Heat-bath dynamics of sequences of 4 letters with forbidden neighbours

Each site of an infinite chain holds one of a, b, c, d. There may be no string cd or dc. A configuration's weight has a factor 2 for each b, 2 for each c and 3 for each d. At rate 1 each site is redrawn given all the others. Bound the generator's gap Δ in equilibrium.

All bounds are rounded outwards (lower ones down, upper ones up). The percentage width comes from the printed bounds, as does the percentage after “at least”, which is rounded down.

Minus the generator is H = Σhᵢ, with projectors hᵢ = 1 − (conditional average over site i). In each context, with a dot for that site, the odds of a:b:c:d are
1:2:2:3 in a·a a·b b·a b·b
1:2:2:0 in a·c b·c c·a c·b c·c
1:2:0:3 in a·d b·d d·a d·b d·d
1:2:0:0 in c·d d·c
The moves connect all fillings of 2 or more sites, so only constants are invariant.

Path coupling gives Δ ≥ κ if a one-site difference between two copies always heals faster, by κ, than it spreads. The same update rule extends to forbidden configurations, so the copies may pass through those. The difference heals at rate 1, and spreads at the total variation by which it shifts a neighbour's law. When the site beyond is a, b, c, d, that is:
difference | either side | worst total
a/b | 0, 0, 0, 0 | 0
a/c | 3/8, 3/8, 0, 1/2 | 1
a/d | 1/4, 1/4, 2/5, 0 | 4/5
b/c | 3/8, 3/8, 0, 1/2 | 1
b/d | 1/4, 1/4, 2/5, 0 | 4/5
c/d | 1/2, 1/2, 2/5, 1/2 | 1
So κ = 1 − 1 = 0, which fails.

H² is H plus anticommutators, and only nearby ones can be negative. They obey {hᵢ,hⱼ} ≥ −c(hᵢ + hⱼ), with c the largest canonical correlation below 1 between the two sites, given the rest. The leading cases, one for each nonzero value:
context | joint weights | c²
a··a | [[1,2,2,3], [2,4,4,6], [2,4,4,0], [3,6,0,9]] | 1600x² − 361x + 9 = 0, x = 0.197
a··c | [[1,2,2,0], [2,4,4,0], [2,4,4,0], [3,6,0,0]] | 3/20
a··d | [[1,2,0,3], [2,4,0,6], [2,4,0,0], [3,6,0,9]] | 1/8
c··d | [[1,2,0,3], [2,4,0,6], [2,4,0,0], [0,0,0,0]] | 1/5
So c ≤ 0.448: H² ≥ (1 − 2c)H gives Δ ≥ 0.104.

The transfer matrix on a, b, c, d is [[1,2,2,3], [1,2,2,3], [1,2,2,0], [1,2,0,3]]. From x(x³ − 8x² + 6x + 18) = 0 its top eigenvalue is 6.705, with left vector (1, 2, 1.275, 2.429) and right (1, 1, 0.6377, 0.8098). Unrounded, these give P(aa) = 0.02580, P(ab) = 0.05160, P(ac) = 0.03291, P(ad) = 0.06268, P(ba) = 0.05160, P(bb) = 0.10321, P(bc) = 0.06581, P(bd) = 0.12537, P(ca) = 0.03291, P(cb) = 0.06581, P(cc) = 0.04197, P(da) = 0.06268, P(db) = 0.12537, P(dd) = 0.15228.

Upper bounds. A test function Σₓe^(ikx)uₓ gives Δ ≤ f/S, its Dirichlet form over its variance, per site. Below, [w] is 1 where the string w occurs and 0 elsewhere. For u = [c] at k = 0, f sums probability × rate × |change|² over one direction of each move that contributes: a(c→a)a 0.007697 × 1/8 × 1; a(c→a)b 0.01539 × 1/8 × 1; a(c→a)c 0.009816 × 1/5 × 1; a(c→b)a 0.007697 × 1/4 × 1; a(c→b)b 0.01539 × 1/4 × 1; a(c→b)c 0.009816 × 2/5 × 1; a(d→c)a 0.01155 × 1/4 × 1; a(d→c)b 0.02309 × 1/4 × 1; b(c→a)a 0.01539 × 1/8 × 1; b(c→a)b 0.03079 × 1/8 × 1; b(c→a)c 0.01963 × 1/5 × 1; b(c→b)a 0.01539 × 1/4 × 1; b(c→b)b 0.03079 × 1/4 × 1; b(c→b)c 0.01963 × 2/5 × 1; b(d→c)a 0.02309 × 1/4 × 1; b(d→c)b 0.04618 × 1/4 × 1; c(c→a) 0.04197 × 1/5 × 1; c(c→b) 0.04197 × 2/5 × 1. S is the Fourier sum of the covariances at all distances, and both come from unrounded values. The best few distinct bounds from each length of string, with k the best multiple of π/2 or π/3 for each u:
u | mean | covariance at distance 0, 1, … | k | S | f | Δ ≤
[c] | 0.141 | 0.121, 0.0222, 0.0115 | 0 | 0.1996 | 0.09480 | 0.475
[d] | 0.340 | 0.225, 0.0365, 0.0205 | 0 | 0.358 | 0.183 | 0.512
[a] − [d] | −0.167 | 0.485, 0.0247, 0.0269 | 0 | 0.6106 | 0.4284 | 0.702
[c] − [d] | −0.200 | 0.441, 0.154, 0.0562 | 0 | 0.925 | 0.330 | 0.357
[cc] | 0.0420 | 0.0402, 0.0108, 0.00197 | 0 | 0.0687 | 0.0654 | 0.952
[dd] | 0.152 | 0.129, 0.0449, 0.00730 | 0 | 0.2457 | 0.2204 | 0.898
Optimizing u on 2, 3, 4, 5 sites (10, 36, 128, 456 parameters, 0.9 s) gives Δ ≤ 0.349, 0.340, 0.340, 0.340 at k = 0.

Lower bounds. Let εₘ be the least nonzero level of m consecutive terms with the worst fixed boundary. Terms more than 1 apart commute, so their products are ≥ 0, and ‖h‖ ≤ 1. Squaring the block and adding its translates, as Knabe did, then gives Δ ≥ (mεₘ − 1)/(m − 1). Gosset and Mozgunov's weights j(m + 1 − j) on the terms give (25/21)(ε₄ − 1/5) at m = 4. A semidefinite program also finds a γ for which H² − γH splits into positive m-term pieces and positive distant products, so Δ ≥ γ.
m | largest matrix | εₘ ≥ | that boundary | Knabe | Gosset–Mozgunov | unknowns in the program | γ | seconds
2 | 14 | 0.5527 | c…d | 0.1054 | 0.1054 | 56 | 0.110 | 0.07
3 | 50 | 0.4606 | a…a | 0.1909 | 0.223 | 932 | 0.322 | 0.6
4 | 178 | 0.4189 | a…a | 0.2252 | 0.260 | – | not run | 0.1

So 0.322 ≤ Δ ≤ 0.340, a width of 5.3% of the upper bound. The level ε₄ exceeds Δ by at least 23%.